Is there a bond in the 15tδ state of NH⁷⁺?

An electron in ℝ³ has H = −½Δ − 7/r_A − 1/r_B in atomic units, with A and B fixed R apart. In ξ = (r_A+r_B)/R and η = (r_B−r_A)/R, the level that becomes 15t in the united atom, 15tδ, has axial angular momentum m = 2, no node in ξ and 12 nodes in η. With its energy E(R), does W = E + 7/R have a well, or dip under its limit at infinite R?

Bounds are rounded outwards (lower ones down, upper ones up), with the well's depth rounded down and distances after "good to" up. The percentage comes from the printed numbers.

The levels 3dδ, 4fδ, … differ only in η nodes and never cross. At large R the first 12 go to A's n = 3 to 14, so 15tδ ends at −49/450 on A, with n = 15 and parabolic numbers n₁ = 0, n₂ = 12. There W ≈ −0.1089 + 6/R − 270/(7R²) − 1469/R³ (uncertified), which repels at long range through the charges 1 and 6 of the fragments.

With E = −2p²/R², 2r_Ar_B(H−E) is the sum of X = −∂(ξ²−1)∂ + 4/(ξ²−1) + p²(ξ²−1) − 8Rξ on ξ > 1 and Y = −∂(1−η²)∂ + 4/(1−η²) + p²(1−η²) − 6Rη on |η| < 1. X's lowest eigenvalue α and Y's 13th β grow with p and cancel at the level, so 15tδ lies above a trial energy exactly when α + β > 0 there. On Laguerre and Legendre series, X and Y are diagonal plus a sum of squares. Dropping the squares beyond a cut gives exact floors under α and β, and zeroing the coefficients beyond it gives ceilings.
An uncertified scan of the curve suggests three distances, and their energies the trial value W = −0.0558, where p² = 3.5R + 0.0279R²:
R = 60, p² ≈ 310.44: α ≥ −421 and β ≥ 439, so α + β ≥ 18.
R = 80, p² ≈ 458.56: α ≤ −561.27 and β ≤ 561.05, so α + β ≤ −0.22.
R = 100, p² ≈ 629.00: α ≥ −702.1 and β ≥ 702.3, so α + β ≥ 0.2.
So W is under −0.0558 at 80 but above it at 60 and 100, and has a minimum between. Shorter cuts at N Laguerre and L Legendre terms show how many that takes:
N | L | W(60) ≥ | W(80) ≤ | W(100) ≥ | well? | time
3 | 26 | −0.05142 | −0.04977 | −0.24601 | undecided | 20 ms
3 | 29 | −0.04940 | −0.05552 | −0.14067 | undecided | 20 ms
3 | 32 | −0.04913 | −0.05590 | −0.09231 | undecided | 20 ms
3 | 35 | −0.04912 | −0.05591 | −0.05882 | undecided | 30 ms
4 | 38 | −0.04368 | −0.05595 | −0.05568 | yes | 30 ms
5 | 38 | −0.04358 | −0.05595 | −0.05566 | yes | 40 ms

Closer triples narrow it. W(78) is at least 0.00018 under W(76) and 2.7×10⁻⁵ under W(80). W(78.2) is at least 1.5×10⁻⁷ under W(78) and 8.8×10⁻⁷ under W(78.4). W(78.12) is at least 8.8×10⁻⁹ under W(78.1) and 2.5×10⁻⁹ under W(78.14). So a minimum lies within 0.02 of 78.12, where W ≤ −0.05598.

Here are more enclosures along 15tδ. The kinetic energy T, and W's slope, which the virial theorem gives as −(W+T)/R from unrounded values, are uncertified.
R | E | W + 49/450 | T | slope
47 | [−0.1655, −0.1654] | [0.0923, 0.0925] | 0.169 | −0.0032
63 | [−0.15786, −0.15785] | [0.06214, 0.06215] | 0.106 | −0.00094
78 | [−0.14573, −0.14572] | [0.05290, 0.05292] | 0.0563 | −3.8×10⁻⁶
101 | [−0.12499, −0.12498] | [0.05320, 0.05322] | 0.0945 | −0.00038
130 | [−0.11983, −0.11982] | [0.04290, 0.04292] | 0.104 | −0.00029

To cover the gaps between these points, note that the product RE falls as R grows, with slope −T. So a floor under E at R keeps W ≥ −0.0562 inwards as far as (RE + 7)/(−0.0562):
E(101) ≥ −0.12499 gives RW ≥ −5.62399, good to 100.08.
E(100.08) ≥ −0.1256 gives RW ≥ −5.570048, good to 99.12.
E(99.12) ≥ −0.12628 gives RW ≥ −5.5168736, good to 98.17.
E(98.17) ≥ −0.12697 gives RW ≥ −5.4646449, good to 97.24.
E(97.24) ≥ −0.12766 gives RW ≥ −5.4136584, good to 96.33.
E(96.33) ≥ −0.12835 gives RW ≥ −5.3639555, good to 95.45.
E(95.45) ≥ −0.12903 gives RW ≥ −5.3159135, good to 94.59.
E(94.59) ≥ −0.1297 gives RW ≥ −5.268323, good to 93.75.
E(93.75) ≥ −0.13038 gives RW ≥ −5.223125, good to 92.94.
E(92.94) ≥ −0.13104 gives RW ≥ −5.1788576, good to 92.16.
In all, 53 steps reach 0, the shortest 0.29 long at R = 78.2. W ≥ −0.05603 takes 116 steps (3.0 s). W ≥ −0.055988 takes 266 steps (6.2 s).

So the least W for R ≤ 101 is in [−0.055988, −0.05598], a gap of 2.6% of the depth 0.000302 that comes next. Leaving the well outwards costs at least 0.000302 hartree, as W(101) ≥ −0.055678. Its bottom is at least 0.052 above −49/450, so this well is only metastable.